Six-state clock model on the honeycomb lattice, with J₁, J₂ and J₃

The infinite honeycomb lattice consists of the integer points (x, y) with x − y not divisible by 3, with metric R² = x² + xy + y². Each site has an angle φ that is a multiple of 60°, and H = Σ 2J cos(φᵢ − φⱼ), counting each pair once, with couplings labelled by symmetry class.

class | R² | example | pairs per site
1 | 1 | (1,0) to (0,1) | 3/2
2 | 3 | (2,0) to (0,1) | 3
3 | 4 | (−1,0) to (1,0) | 3/2

Bound the ground-state energy per site, E₀, for (J₁, J₂, J₃) = (−4, 1, 1), (4, 1, −1), (−3, 1, −1) and (2, 1, 1).

With spatial averages C = ⟨2cos(φᵢ − φⱼ)⟩, the energy per site is E = (3/2)J₁C₁ + 3J₂C₂ + (3/2)J₃C₃. An inequality that holds in every state of a small cluster can be averaged over all the cluster's symmetry images. That makes it a linear constraint on these moments in any configuration, periodic or not. Below, a, b, c, … are the values on a cluster's sites, in order, and brackets give the classes of their pairs. Each step adds a constraint that the last optimum violates, and minimizes E again. The steps were picked from a wider search, with the final certificate known.

For (−4, 1, 1), E = −6C₁ + 3C₂ + (3/2)C₃. Term by term, E ≥ −21 at the moments (C₁, C₂, C₃) = (2, −2, −2).
On the triangle a (1,0), b (2,0), c (0,1) [ab, ac in class 1; bc in 2], with [ab] for 2cos(a − b), −3[ab] − 3[ac] + 2[bc] ≥ −8 in all 6³ states, so L₁ = 4 − 3C₁ + C₂ ≥ 0. It was −4 at the last optimum; now linear programming gives E ≥ −13 at (2/3, −2, −2).
On the equilateral triangle a (2,0), b (0,1), c (1,2) [all pairs in class 2], [ab] + [ac] + [bc] ≥ −3 in all 6³ states, so L₂ = 1 + C₂ ≥ 0. It was −1; now E ≥ −12 at (1, −1, −2).
On the centred triangle a (1,−1), b (1,0), c (2,0), d (0,1) [ab, bc, bd in 1; ac, ad, cd in 2], −3[ab] + 2[ac] + 2[ad] − 3[bc] − 3[bd] + 2[cd] ≥ −10 in all 6⁴ states, so L₃ = 10 − 9C₁ + 6C₂ ≥ 0. It was −5; now E ≥ −31/3 at (14/9, 2/3, −2).
On (−1,0), (1,0), (0,1) [bc in 1; ac in 2; ab in 3], 2[ab] − [ac] − [bc] ≥ −4 in all 6³ states, so L₄ = 4 − C₁ − C₂ + 2C₃ ≥ 0. It was −20/9; now E ≥ −9 at (2/3, −2/3, −2).
The certificate is E + 9 = (3/5)L₃ + (3/5)L₄ + (3/10)(2 + C₃), in which no term is negative. From above, a search of periodic cells suggests φ = 180° where x − y ≡ 1, 2 mod 6; otherwise φ = 0° (4-site cell). Per cell 2cos(φᵢ − φⱼ) sums to 4 over 6, −8 over 12 and −12 over 6 pairs, which matches the optimum, so E₀ = −9.
Relative to the ordering energy (a uniformly random configuration’s energy minus this one’s), 9, the gap went 133%, 44%, 33%, 15%, 0, and dropping one constraint reopens it to 33% (L₃) or 15% (L₄). For general couplings the multipliers are (2J₂ − J₁)/10 on L₃, (−3J₁ − 9J₂)/5 on L₄ and (12J₁ + 36J₂ + 15J₃)/10 on (2 + C₃). Varying J₃ alone, the proof holds for J₃ ≥ 4/5.

For (4, 1, −1), E = 6C₁ + 3C₂ − (3/2)C₃. With L₁ to L₄, E ≥ −18 at (−2, −1, 2).
On the sites of L₁, 3[ab] + 3[ac] + 2[bc] ≥ −8 in all 6³ states, so L₅ = 4 + 3C₁ + C₂ ≥ 0. It was −3; now E ≥ −12 at (−1, −1, 2).
On the sites of L₃, 3[ab] + 2[ac] + 2[ad] + 3[bc] + 3[bd] + 2[cd] ≥ −10 in all 6⁴ states, so L₆ = 10 + 9C₁ + 6C₂ ≥ 0. It was −5; now E ≥ −31/3 at (−14/9, 2/3, 2).
On the sites of L₄, −2[ab] − [ac] + [bc] ≥ −4 in all 6³ states, so L₇ = 4 + C₁ − C₂ − 2C₃ ≥ 0. It was −20/9; now E ≥ −9 at (−2/3, −2/3, 2).
The certificate is E + 9 = (3/5)L₆ + (3/5)L₇ + (3/10)(2 − C₃). Take φ = 180° where x + y ≡ 0 mod 2; otherwise φ = 0° (4-site cell). Per cell 2cos(φᵢ − φⱼ) sums to −4 over 6, −8 over 12 and 12 over 6 pairs, which matches the optimum, so E₀ = −9.
Relative to the ordering energy, 9, the gap went 100%, 33%, 15%, 0, and dropping one constraint reopens it to 33% (L₆) or 15% (L₇). As C₁ = −2/3 + (1/15)L₆ + (2/5)L₇ − (4/5)(2 − C₃), any configuration within ε of E₀ has −2/3 − (8/3)ε ≤ C₁ ≤ −2/3 + (2/3)ε.

For (−3, 1, −1), E = −(9/2)C₁ + 3C₂ − (3/2)C₃. With L₁ to L₇, E ≥ −8 at (14/9, 2/3, 2).
On the sites of L₄, −2[ab] + [ac] − [bc] ≥ −4 in all 6³ states, so L₈ = 4 − C₁ + C₂ − 2C₃ ≥ 0. It was −8/9; now E ≥ −22/3 at (14/9, 2/3, 14/9).
On a (1,0), b (2,0), c (0,1), d (0,2) [ab, ac, cd in 1; ad, bc in 2; bd in 3], −3[ab] − 4[ac] + 3[ad] + 3[bc] − 2[bd] − 3[cd] ≥ −12 in all 6⁴ states, so L₉ = 6 − 5C₁ + 3C₂ − C₃ ≥ 0. It was −4/3; now E ≥ −13/2 at (1/3, −1, 4/3).
On the rectangle a (0,−1), b (−1,0), c (1,0), d (0,1) [ab, cd in 1; ac, bd in 2; ad, bc in 3], −[ab] + [ac] − [ad] − [bc] + [bd] − [cd] ≥ −4 in all 6⁴ states, so L₁₀ = 2 − C₁ + C₂ − C₃ ≥ 0. It was −2/3; now E ≥ −6 at (2, 2, 2).
The certificate is E + 6 = (3/4)L₉ + (3/4)L₁₀. Take φ = 0° everywhere. Per cell 2cos(φᵢ − φⱼ) sums to 6 over 3, 12 over 6 and 6 over 3 pairs, which matches the optimum, so E₀ = −6.
Relative to the ordering energy, 6, the gap went 33%, 22%, 8.3%, 0, and dropping one constraint reopens it to 11% (L₉) or 8.3% (L₁₀). For general couplings the multipliers are (−3J₁ − 6J₂)/4 on L₉, (9J₁ + 30J₂)/4 on L₁₀ and (−3J₁ − 12J₂ − 3J₃)/2 on (2 − C₃). Varying J₃ alone, the proof holds for J₃ ≤ −1.

For (2, 1, 1), E = 3C₁ + 3C₂ + (3/2)C₃. With L₁ to L₁₀, E ≥ −22/3 at (−4/9, −1, −2).
On the sites of L₄, 2[ab] + [ac] + [bc] ≥ −4 in all 6³ states, so L₁₁ = 4 + C₁ + C₂ + 2C₃ ≥ 0. It was −13/9; now E ≥ −25/4 at (−4/9, −1, −23/18).
On the regular hexagon a (1,0), b (2,0), c (0,1), d (2,1), e (0,2), f (1,2), add these lines, whose means follow the arrows:
  [ab] + [ac] + [bd] + [ce] + [df] + [ef] → 6C₁
  [ad] + [ae] + [bc] + [bf] + [cf] + [de] → 6C₂
  [af] + [be] + [cd] → 3C₃
Over 6⁶ states the least sum is −6, so L₁₂ = 2 + 2C₁ + 2C₂ + C₃ ≥ 0. It was −13/6; now E ≥ −3 at (−2, 2, −2).
The certificate is E + 3 = (3/2)L₁₂. Take φ = 240° where x − y ≡ 2 mod 3; otherwise φ = 60° (2-site cell). Per cell 2cos(φᵢ − φⱼ) sums to −6 over 3, 12 over 6 and −6 over 3 pairs, which matches the optimum, so E₀ = −3.
Relative to the ordering energy, 3, the gap went 144%, 108%, 0, and dropping one constraint reopens it to 108% (L₁₂).

The searches whose results were kept took 0.1 s.